Delsarte–Yudin and Cohn–Woo three-point bounds for 10 axes on ℝP⁵ with the Yukawa repulsion exp(−2.5r)/r

N = 10 undirected axes in ℝ⁶ act as classical particles. Two at an angle θ have the distance r = sin θ. The energy E sums exp(−2.5r)/r over all 45 pairs, and E₀ is its minimum.

Bounds are rounded outwards (lower ones down, upper ones up). The percentages that pairs and triples leave or close come from the printed bounds.

Write exp(−2.5r)/r as f(t), with t = cos²θ. The zonal polynomials of ℝP⁵ are P₁ = (6t − 1)/5, P₂ = (80t² − 48t + 3)/35, P₃ = (112t³ − 120t² + 30t − 1)/21, P₄ = (2304t⁴ − 3584t³ + 1680t² − 240t + 5)/165, … By the addition theorem, each structure factor S_k = 1 + (1/5) Σ_pairs P_k(t) is a sum of squares. For h = Σ c_k P_k,
E = 50 c₀ − 5 h(1) + Σ_pairs (f − h) + 5 Σ_(k≥1) c_k S_k,
so E₀ ≥ 50 c₀ − 5 h(1) if h ≤ f and c₁, c₂, … ≥ 0.

Where should h touch f? The uniform moments are ⟨t^j⟩ = 1/6, 1/16, … If S₁ to S_m vanished, a particle's 9 partners would have Σ t^j = 10⟨t^j⟩ − 1 = 2/3, −3/8, … up to j = m. Rule m, the Gauss or Radau quadrature for these sums, puts w partners at each root t of a polynomial. As f's derivatives are nonnegative, its Hermite interpolant there is an h ≤ f. Each has c_k ≥ 0, and proves E₀ ≥ 5 Σ w f. The last column is the rule's own 1 + Σ w P_(m+1)(t), which no real configuration can make negative. All entries are calculated from the unrounded t and w.
m | polynomial | t (w) | f(t) | lower bound | S_(m+1)
1 | 27t − 2 | 2/27 (9) | 0.09375 | 4.21865 | 0.97
At m = 2, the rule has a root outside (0, 1). Rule 1 has S₃ = 1.3, S₄ = 0.73, S₅ = 1.2, S₆ = 0.89, S₇ = 1.0, and nothing negative up to k = 12, so by duality those degrees add nothing.

The tangent at t = 0.07 is, to 8 decimals,
h = 0.09304916 + 0.17063578(t − 0.07)
= 0.08110465 + 0.17063578t
= 0.10954395 + 0.14219648 P₁.
Here f − h = (t − 0.07)² f⁽²⁾(ξ)/2 ≥ 0, h(1) = 0.2517404 and E₀ ≥ 4.2184.

Rule 1 needs equiangular axes with Σ_z (x·z)(z·y) = (5/3) x·y. Among the 8 triangles on a pair, positive minus negative products of cosines would number (−1/3)/√t = −1.2247, so 3.388 would be positive, which isn't an integer. About one particle, each of its partners would see others at azimuthal cosines 0.214 (×3.388), −0.374 (×4.612), so (from the unrounded values) their structure factors on S⁴ would start 0, 0, 1.39, 0.86, 1.02, 1.4.

For three distinct particles x, y, z let u = x·y, v = x·z, p = y·z − uv and q = (1 − u²)(1 − v²). The zonal polynomials of the azimuths about x become Q₀ = 1, Q₁ = p, Q₂ = (5p² − q)/4, Q₃ = (7p³ − 3pq)/4, Q₄ = (21p⁴ − 14p²q + q²)/8, Q₅ = (33p⁵ − 30p³q + 5pq²)/8, … Averaged over triples, for i, j of the parity of k, M_k[i, j] = 8⟨u^i v^j Q_k⟩ + ⟨u^(i+j) (1 − u²)^k⟩ is positive semidefinite, by the same addition theorem, and the Gram determinant requires q ≥ p². A semidefinite program adds this up to total degree D, and interval arithmetic verifies its bound (D = 20 lost precision and is left out).
D | moments | nearest shells t (w) with w > 0.06, uncertified | lower bound | seconds
8 | 14 | 0.07 (9) | no gain | 0.2
12 | 33 | 0.07 (9) | no gain | 0.5
16 | 63 | 0.07 (9) | no gain | 1.5

The best of 1000 numerical descents has, numerically, 2 kinds of site (6 + 4). Its pairs lie at t = 0.015 (×3), 0.055 (×6), 0.079 (×12), 0.084 (×24), where f = 0.08434, 0.09059, 0.09460, 0.09543 (at the unrounded t). Its verified energy gives 4.21865 ≤ E₀ ≤ 4.22216. Random positions average 6.025, so the correlation energy (the amount that the upper bound saves) is 1.803. Pairs alone leave 0.19% of the correlation energy. Triples close 0% of that at D = 8, 0% at D = 12 and 0% at D = 16, leaving 0.19%.